Bottom of the lowest band, from local energies, in a rectangular lattice with plane group pm

A particle in the infinite continuum has H = −∇² + V, where

V = −C₁ + 1.5 C₂ − 1.5 C₃
C₁ = sin y
C₂ = cos x cos y
C₃ = cos x sin y

The coordinates are the phases bᵢ·r of the cell's reciprocal basis, so ∇² = ∂x² + 2∂y², with energies in units of ħ²b₁²/2m. Reciprocal vectors G = (h, j) have integer entries, and |G|² = h² + 2j². Bound the least energy E₀, which is measured from V's mean.

Bounds are rounded outwards (lower ones down, upper ones up). Percentages come from the printed numbers.

Term by term V ≥ −(1×1 + 1.5×1 + 1.5×1) = −4, and subdividing the cell proves V ≥ v = −2.92. To improve on E₀ ≥ −2.92, write H = (∇ + ∇S)†·(∇ + ∇S) + ε, with S real and periodic. Here ε = V + ∇²S − |∇S|² is the local energy of exp(−S). The first term is nonnegative and annihilates exp(−S), so min ε ≤ E₀ ≤ max ε (Barta).

Build S from C₁, C₂ and C₃. Each symmetrized wave C below has −∇²C = tC, so its coefficient in ∇Cᵢ·∇Cⱼ is that in CᵢCⱼ times (tᵢ + tⱼ − t)/2.

wave | t | size at most
C₁ | 2 | 1
C₂ | 3 | 1
C₃ | 3 | 1
C₄ = cos x | 1 | 1
C₅ = cos 2x | 4 | 1
C₆ = cos 2y | 8 | 1
C₇ = sin 2y | 8 | 1
C₈ = cos x cos 2y | 9 | 1
C₉ = cos x sin 2y | 9 | 1
C₁₀ = cos 2x cos 2y | 12 | 1
C₁₁ = cos 2x sin 2y | 12 | 1

C₁² = 1/2 − (1/2) C₆, so |∇C₁|² = 1 + C₆
C₁C₂ = (1/2) C₉, so ∇C₁·∇C₂ = −C₉
C₁C₃ = (1/2) C₄ − (1/2) C₈, so ∇C₁·∇C₃ = C₄ + C₈
C₂² = 1/4 + (1/4) C₅ + (1/4) C₆ + (1/4) C₁₀, so |∇C₂|² = 3/4 + (1/4) C₅ − (1/4) C₆ − (3/4) C₁₀
C₂C₃ = (1/4) C₇ + (1/4) C₁₁, so ∇C₂·∇C₃ = −(1/4) C₇ − (3/4) C₁₁
C₃² = 1/4 + (1/4) C₅ − (1/4) C₆ − (1/4) C₁₀, so |∇C₃|² = 3/4 + (1/4) C₅ + (1/4) C₆ + (3/4) C₁₀

For S = s₁C₁ + s₂C₂ + s₃C₃, ε has mean −s₁² − 0.75 s₂² − 0.75 s₃², and its terms include C₁ times −1 − 2 s₁, C₂ times 1.5 − 3 s₂ and C₃ times −1.5 − 3 s₃.

The coefficients −0.5, 0.5 and −0.5 would make ∇²S cancel V. Tuned for a term-by-term estimate, S = 0.5 C₂ − 0.5 C₃ gives
ε = −0.375 − C₁ − 0.125 C₅ − 0.125 C₇ − 0.375 C₁₁.
The waves add up to at most 1.6250 in size, so E₀ ≥ −2.000.

Tuned for the true minimum, S = −0.13 C₁ + 0.32 C₂ − 0.43 C₃ gives
ε = −0.232375 − 0.74 C₁ + 0.54 C₂ − 0.21 C₃ − 0.1118 C₄ − 0.071825 C₅ − 0.037525 C₆ − 0.0688 C₇ − 0.1118 C₈ − 0.0832 C₉ − 0.061875 C₁₀ − 0.2064 C₁₁.
At (0, π), ε ≈ −1.167, and subdivision proves −1.193 ≤ ε ≤ 1.10 everywhere.

Since min ε is concave in S, it can be maximized numerically, and then proved by subdivision. The listed waves join S in order of their terms' sizes in the last ε above. The shortfall is measured from the upper end of −0.6712 ≤ E₀ ≤ −0.6711, which Ritz's method and a Schur complement give in 475 fully symmetric functions (the ground state is positive, so it has that symmetry).

waves in S | rounded coefficients of C₁, C₂, C₃ | E₀ ≥ | relative shortfall | time
C₁, C₂ and C₃ | −0.12, 0.32, −0.44 | −1.188 | 77% | 39 ms
+ C₄, C₁₁ | −0.29, 0.38, −0.36 | −0.909 | 35% | 67 ms
+ C₅, C₈, C₉ | −0.32, 0.40, −0.43 | −0.826 | 23% | 43 ms
+ C₆, C₇, C₁₀ | −0.37, 0.40, −0.39 | −0.806 | 20% | 66 ms
+ 11 more from the previous row's ε | −0.45, 0.48, −0.41 | −0.740 | 10% | 0.2 s
+ 22 more from the previous row's ε | −0.47, 0.52, −0.44 | −0.708 | 5.5% | 0.5 s

Add one wave to C₁, C₂ and C₃ and optimize again, for six of the eight others. C₄ with a rounded coefficient of −0.27 gives E₀ ≥ −1.009 (removing 35% of the shortfall), C₅ with −0.045 gives −1.083 (20%), C₇ with −0.019 gives −1.122 (13%), C₈ with −0.012 gives −1.168 (3.9%), C₉ with −0.024 gives −1.124 (12%) and C₁₁ with −0.023 gives −1.097 (18%).

Second-order perturbation theory gives −1²×(1/2)/2 − 1.5²×(1/4)/3 − 1.5²×(1/4)/3 ≈ −0.6250, which is provably too high, by about 6.9% of |E₀|.